Barta bounds for the 5fδ level of CaH²⁰⁺ at R = 1

An electron in ℝ³ has H = −½Δ − 20/r_A − 1/r_B in atomic units, with A and B fixed 1 apart. With ξ = r_A+r_B and η = r_B−r_A, 5fδ is ρ²e^(2iφ)f(ξ)g(η), in cylindrical ρ and φ, where f has one node and g has one node. We enclose its energy E without any integral.

Bounds are rounded outwards (lower ones down, upper ones up). Gaps come from the printed bounds.

For E = −2p², 2r_Ar_B(H−E) acts on fg as the sum of
X = −(ξ²−1)∂² − 6ξ∂ + p²(ξ²−1) − 21ξ and Y = −(1−η²)∂² + 6η∂ + p²(1−η²) − 19η.
X's second eigenvalue α and Y's second β grow with p and cancel at 5fδ, so α + β ≥ 0 at some p proves E ≥ −2p². Barta's inequality, applied between the nodes, keeps them within the ranges of Xf/f and Yg/g for trial functions with the right numbers of nodes. These ratios have poles unless Xf and Yg vanish at the nodes.

From below, take p = 2.09, t = (ξ−1)/(ξ+1) in [0,1), and f = (ξ+1)^(2.03) e^(−2.09ξ)h(t). Then Xf/f has the term (4.18×5.03 − 21)ξ ≥ 0.0254, and the rest is −14.5754 − 8.1809t − [t(1−t)²h″ + (3 − 6.3t − 5.06t²)h′]/h. Put h = (t−0.375)exp(∫v dt) with v = 0.2528, which makes Xf vanish at 0.375. That makes the rest
−7.3338 − 0.7706t + 0.9014t² − 0.0639t³,
whose turning and end values are −7.3338 at t = 0, −7.5038 at 0.45 and −7.2669 at 1. Adding the ξ term's 0.0254, α ≥ −7.479.
Put g = (η−0.54)exp(∫v dη) with v = ℓ + (η−0.54)(−0.08), where ℓ ≈ 2.2868 has the least degree that makes Yg vanish at 0.54. Then Yg/g = 4.3681 − 19η − 4.3681η² − (1−η²)(5.3491 − 0.3728η + 0.0064η²) + 6η(2.3300 − 0.08η) − (−8.6298 − 4.5737η + 0.16η²), the last bracket coming from differentiating the factor (η−0.54). That is
7.6488 − 0.0732η + 0.3346η² − 0.3728η³ + 0.0064η⁴,
whose turning and end values are 8.4358 at η = −1, 7.6441 at 0.14, 7.6499 at 0.46 and 7.5437 at 1. So β ≥ 7.543, α + β ≥ 0.064, and E ≥ −2(2.09)² ≥ −8.737. Here and below, coefficients are shown rounded, but each step and value uses the exact ones.

From above, take p = 2.06, and f = (ξ+1)^(2.09) e^(−2.06ξ)h(t). Then Xf/f has the term (4.12×5.09 − 21)ξ ≤ −0.0292, and the rest is −14.8808 − 8.5481t − [t(1−t)²h″ + (3 − 6.06t − 5.18t²)h′]/h. Put h = (t−0.383)exp(∫v dt) with v ≈ 0.2772, which makes Xf vanish at 0.383. That makes the rest
−7.8795 − 0.8688t + 1.0351t² − 0.0768t³,
whose turning and end values are −7.8795 at t = 0, −8.0679 at 0.44 and −7.7900 at 1. Adding the ξ term's −0.0292, α ≤ −7.819.
Put g = (η−0.54)exp(∫v dη) with v = ℓ + (η−0.54)(−0.16), where ℓ ≈ 2.2868 has the least degree that makes Yg vanish at 0.54. Then Yg/g = 4.2436 − 19η − 4.2436η² − (1−η²)(5.4723 − 0.7594η + 0.0256η²) + 6η(2.3732 − 0.16η) − (−8.7898 − 4.5737η + 0.32η²)
= 7.5611 + 0.5726η − 0.0769η² − 0.7594η³ + 0.0256η⁴,
whose turning and end values are 7.6966 at η = −1, 7.3511 at −0.53, 7.7356 at 0.47 and 7.3229 at 1. So β ≤ 7.736, α + β ≤ −0.083, and E ≤ −2(2.06)² ≤ −8.48.

At p = 2.09, α's floor −7.479 becomes −10.32 with the node 0.375 at 0.365 and −8.57 with the node 0.375 at 0.385. At p = 2.09, β's floor 7.543 becomes 4.12 with the node 0.54 at 0.49, 5.12 with the node 0.54 at 0.59 and 7.46 without the coefficient −0.08. Without (ξ+1)^(2.03), Xf/f would fall like −8.46ξ and give no bound.

Tuning p, the nodes and the polynomials in the two exponents, of the listed degrees in t and η, gives these bounds on E. It starts from a fit to the finite-difference results below. The slack is how far the floors lie under α and β at the true p.
degrees | lower | upper | gap/(−E) | slack under α, β | time
1, 1 | −8.73 | −8.23 | 5.8% | 0.03, 0.2 | 70 ms
1, 2 | −8.68 | −8.55 | 1.5% | 0.03, 0.03 | 80 ms
2, 3 | −8.660 | −8.647 | 0.15% | 0.004, 0.005 | 90 ms
2, 4 | −8.6580 | −8.6543 | 0.043% | 0.004, 0.001 | 80 ms
3, 5 | −8.65623 | −8.65577 | 0.0053% | 4×10⁻⁵, 0.0002 | 0.2 s
4, 7 | −8.656160 | −8.656147 | 0.00015% | 7×10⁻⁶, 8×10⁻⁶ | 0.3 s

Finite differences, uncertified, give E ≈ −8.65615 and α = −β ≈ −7.625, with f vanishing at t ≈ 0.378 and g vanishing at η ≈ 0.541.